Certified bond orders and charges of a 10-site piece of the square lattice in the extended Hubbard model

The sites, with one orbital each, lie on a square grid:

 1   2   3
 4   5   6   7
 8   9  10

The 13 nearest-neighbour bonds are 1–2–3, 4–5–6–7, 8–9–10, 1–4, 2–5, 3–6, 4–8, 5–9 and 6–10. The Hamiltonian is H = −t Σ hᵢⱼ + U Σ nᵢ↑nᵢ↓ + V Σ (nᵢ − 1)(nⱼ − 1), where hᵢⱼ = Σσ (c†ᵢσ cⱼσ + h.c.) hops along a bond. Here t = 1, U = 2 and V = 0.5 on the bonds, so energies are in units of t.

Consider the lowest state of this finite lattice model with six electrons and total spin S = Sᶻ = 0, or the equal mixture if there are several. We bound its expectation values of 12 local operators X, such as h₁₂, n₆, n₇↑n₇↓ and S₁·S₂. A bond's order is ⟨hᵢⱼ⟩/2.

Bounds are rounded outwards (lower ones down, upper ones up, after a tiny safety margin that can shift even round values). Ratios and percentages come from the printed numbers.

The one-electron levels are ±2.878, ±1.590, ±1.414, ±0.437 and 0 (twice), so six free electrons close a shell below a gap of 0.977. Site by site, the frontier orbitals are (0.35, 0.50, 0.35, 0, 0, 0, 0, −0.35, −0.50, −0.35) at −1.414 and (0.13, −0.36, −0.21, 0.41, −0.08, 0.27, 0.61, 0.13, −0.36, −0.21) at −0.437. A Lanczos vector of spin 0 over 14,400 determinants shows that the lowest singlet has ⟨H⟩ ≤ −10.1170, against −9.8332 for the best determinant found, a correlation energy of 0.2838. So that singlet's ⟨X⟩ lies between the least and greatest values over all moments that obey its ceiling on ⟨H⟩, make ⟨A†B⟩ a positive semidefinite matrix, and have ⟨A†Z⟩ = 0 for Z = Σnᵢ − 6 and the total Sᶻ and S⁺. They are also invariant under spin rotations and the symmetry (1↔8, 2↔9, 3↔10). A and B run over 1, cᵢσ, nᵢ, nᵢ↑nᵢ↓, cᵢ↑cᵢ↓ and the spins Sᵢ and the families below, together with adjoints, spin-rotated images and i ↔ j.

level | added | moments | ⟨H⟩ ≥ | room under the ceiling | room/correlation energy | seconds for all X
1 | nᵢ↓cᵢ↑ on the 10 sites | 278 | −11.7154 | 1.5984 | 563% | 1.5
2 | c†ᵢσ cⱼσ′ and cᵢσ cⱼσ′ on the 13 bonds | 699 | −10.6967 | 0.5797 | 204% | 8.4
3 | Sᶻᵢcⱼ↑ + S⁻ᵢcⱼ↓ on the 13 bonds; nᵢcⱼ↑ on the 13 bonds | 1581 | −10.2784 | 0.1614 | 57% | 58
4 | stationarity conditions, ⟨[H, A†B]⟩ = 0, true of any eigenstate, for A and B of the form cᵢ↑ or nᵢ↓cᵢ↑ | 1636 | −10.2735 | 0.1565 | 55% | 82

Each end of each interval on ⟨X⟩ has its own verified certificate.

X | free electrons | level 1 | level 2 | level 3 | level 4 | symmetry-averaged trial state
h₁₂ | 1.129 | [−0.14, 1.78] | [0.41, 1.50] | [0.740, 1.340] | [0.846, 1.224] | 1.108
h₁₄ | 0.946 | [−0.09, 1.42] | [0.41, 1.31] | [0.636, 1.148] | [0.732, 1.060] | 0.900
h₂₃ | 0.972 | [−0.27, 1.67] | [0.30, 1.39] | [0.578, 1.178] | [0.699, 1.056] | 0.902
h₂₅ | 0.686 | [−0.20, 1.35] | [0.24, 1.14] | [0.444, 0.927] | [0.536, 0.830] | 0.677
h₅₆ | 0.652 | [−0.88, 1.82] | [−0.17, 1.41] | [0.193, 1.090] | [0.409, 0.861] | 0.659
h₁₂ − h₅₆ | 0.477 | [−1.32, 2.21] | [−0.59, 1.33] | [−0.134, 0.960] | [0.117, 0.714] | 0.449
n₆ | 0.857 | [0.16, 1.74] | [0.41, 1.44] | [0.660, 1.232] | [0.836, 1.059] | 0.961
n₇ | 0.253 | [−0.01, 1.27] | [−0.01, 0.86] | [0.053, 0.558] | [0.168, 0.418] | 0.251
n₆↑n₆↓ | 0.184 | [−0.01, 0.78] | [0.00, 0.54] | [0.059, 0.369] | [0.120, 0.270] | 0.204
n₇↑n₇↓ | 0.016 | [−0.01, 0.43] | [−0.001, 0.190] | [−0.001, 0.074] | [0.001, 0.053] | 0.007
S₁·S₂ | −0.119 | [−0.61, 0.61] | [−0.39, 0.07] | [−0.262, −0.027] | [−0.230, −0.048] | −0.144
S₅·S₆ | −0.040 | [−0.67, 0.67] | [−0.41, 0.20] | [−0.194, 0.053] | [−0.171, 0.041] | −0.044

Level 4 proves that ⟨h₁₂⟩ > ⟨h₅₆⟩. No level proves that the interaction lowers ⟨S₁·S₂⟩, as in the trial state. Subtracting level 4's intervals of h₁₂ and h₅₆ would give [−0.015, 0.815], 1.39 times as wide as bounding the difference itself. Stationarity narrows the intervals by 14% for S₅·S₆ up to 61% for n₆.

A worse trial state raises the ceiling. At level 3 the interval for h₅₆ then grows like this:

ceiling raised by | room | interval | width/√room
0 | 0.1614 | [0.193, 1.090] | 2.2
0.2 | 0.3614 | [−0.050, 1.283] | 2.2
0.5 | 0.6614 | [−0.314, 1.472] | 2.2
2 | 2.1614 | [−1.120, 1.911] | 2.1

From the first row to the third, the width goes as the room to the power 0.49, near the ½ expected if the least energy at fixed ⟨X⟩ is quadratic in ⟨X⟩.